Hydrogen in a spherical cavity: local-energy bounds

In atomic units, H = −½∇² − 1/r acts in the 3D continuum region r < 3, with ψ = 0 at r = 3. Bound E, the lowest level with ℓ = 1, from both sides. Levels are counted within that sector.

Bounds, including intermediate ones, are rounded outwards (lower ones down, upper ones up). Gaps and shortfalls come from the printed numbers.

Removing the wall at r = 3 lowers every level, to the Coulomb level n = 1 + 1 = 2, so E ≥ −1²/(2·2²) = −0.1250. A share 0.33 of the kinetic energy holds −1/r above its level n = 2, −0.125/0.33. The other 0.67 sees the empty cavity, whose lowest level exceeds 1.121, so E ≥ 0.67·1.121 − 0.125/0.33 ≥ 0.3722. The tangent 1/r ≤ (5/8)/r² + 2/5 turns the empty cavity's Bessel order 3/2 into 1. That function's first positive zero exceeds 3.831, so E ≥ 3.831²/18 − 2/5 ≥ 0.4153.

Put r = 3x and write the radial function as r f(x). On 0 < x < 1,
  Hf = [−x f″ − 4f′ − 6f]/(18x).
The boundary condition is f(1) = 0. If f > 0 inside, E lies between the extremes of the local energy e = Hf/f (Barta). For e to stay finite, f needs f′(0) = −(3/2)f(0) (the cusp) and f″(1) = −4f′(1).

For f = a₀ + a₁x + a₂x² + a₃x³ that means 3a₀ + 2a₁ = 0, a₀ + a₁ + a₂ + a₃ = 0 and 2a₁ + 5a₂ + 9a₃ = 0, so f = 8 − 12x + 3x² + x³ = (1 − x)(8 − 4x − x²). Then e = (7 + x)/(24 − 12x − 3x²), which is least at x = 0 and greatest at x = 1, so 7/24 ≤ E ≤ 8/9.

Degree 4 allows:
  f = (1 − x)(10 − 5x − 5x² + 3x³) = 10 − 15x + 8x³ − 3x⁴,
  f′ = −15 + 24x² − 12x³,
  f″ = 48x − 36x²,
  18x·Hf = 90x − 144x² + 36x³ + 18x⁴,
  e = (5 − 3x − x²)/(10 − 5x − 5x² + 3x³).
Expand both polynomials in x^j(1 − x)^(3 − j):
j | numerator | denominator | ratio
0 | 5 | 10 | 0.500
1 | 12 | 25 | 0.480
2 | 8 | 15 | 0.533
3 | 1 | 3 | 0.333
The denominators are positive, so f has no other zero and e is a weighted mean of the ratios. Rows 3 and 2, rounded outwards, prove 0.333 ≤ E ≤ 0.534.

Degree 7 does better:
  f = (1 − x)(326 − 163x − 152x² + 79x³ + 30x⁴ − 22x⁵ + 3x⁶) = 326 − 489x + 11x² + 231x³ − 49x⁴ − 52x⁵ + 25x⁶ − 3x⁷,
  f′ = −489 + 22x + 693x² − 196x³ − 260x⁴ + 150x⁵ − 21x⁶,
  f″ = 22 + 1386x − 588x² − 1040x³ + 750x⁴ − 126x⁵,
  18x·Hf = 2824x − 4224x² − 14x³ + 2374x⁴ − 1038x⁵ + 60x⁶ + 18x⁷,
  e = (1412 − 700x − 707x² + 480x³ − 39x⁴ − 9x⁵)/(2934 − 1467x − 1368x² + 711x³ + 270x⁴ − 198x⁵ + 27x⁶).
Expand both polynomials in x^j(1 − x)^(6 − j):
j | numerator | denominator | ratio
0 | 1412 | 2934 | 0.48125
1 | 7772 | 16137 | 0.48163
2 | 16973 | 35307 | 0.48073
3 | 18892 | 39249 | 0.48134
4 | 11339 | 23535 | 0.48179
5 | 3497 | 7272 | 0.48089
6 | 437 | 909 | 0.48075
Rows 2 and 4, rounded outwards, prove 0.48072 ≤ E ≤ 0.48180. Subdivision sharpens that to 0.48074 ≤ E ≤ 0.48134, with e least at x = 1.

The next level in the sector is Δ ≈ 2.03 higher. Polynomials fitted to flatten e about a numerical solution's energy, checked exactly, give:
degree | lower | upper | gap/Δ | seconds
5 | 0.476 | 0.488 | 0.0059 | 0.007
7 | 0.48119 | 0.48131 | 5.9e-5 | 0.01
9 | 0.48125003 | 0.48125060 | 2.8e-7 | 0.01

At E ≈ 0.4812503 the eigenfunction's series begins 1 − 1.5x + 0.0337x² + 0.711x³ − 0.163x⁴ − 0.129x⁵, and f/326 begins 1 − 1.5x + 0.0337x² + 0.709x³ − 0.150x⁴ − 0.160x⁵. The printed f of degree 7 has ⟨r⟩ ≈ 1.675, against 1.675 for the eigenfunction (both uncertified). Its bounds are 3.0e-4 Δ apart, while its mean energy agrees with E to 1e-8 Δ. The comparison bounds fall short of the best upper bound by 0.30 Δ (free atom), 0.054 Δ (shared kinetic energy) and 0.032 Δ (inverse-square tangent).

The sector's lowest level of H + g/r is concave in g, with slope ⟨1/r⟩. Local-energy bounds put it above 0.54768 at g = 0.1, above 0.41419 at g = −0.1 and below 0.48126 at g = 0. The two chords give 0.6642 ≤ ⟨1/r⟩ ≤ 0.6707. By the virial theorem the mean pressure on the wall is P = (2E + ⟨1/r⟩)/(108π), so 0.004794 ≤ P ≤ 0.004814, or about 140 GPa.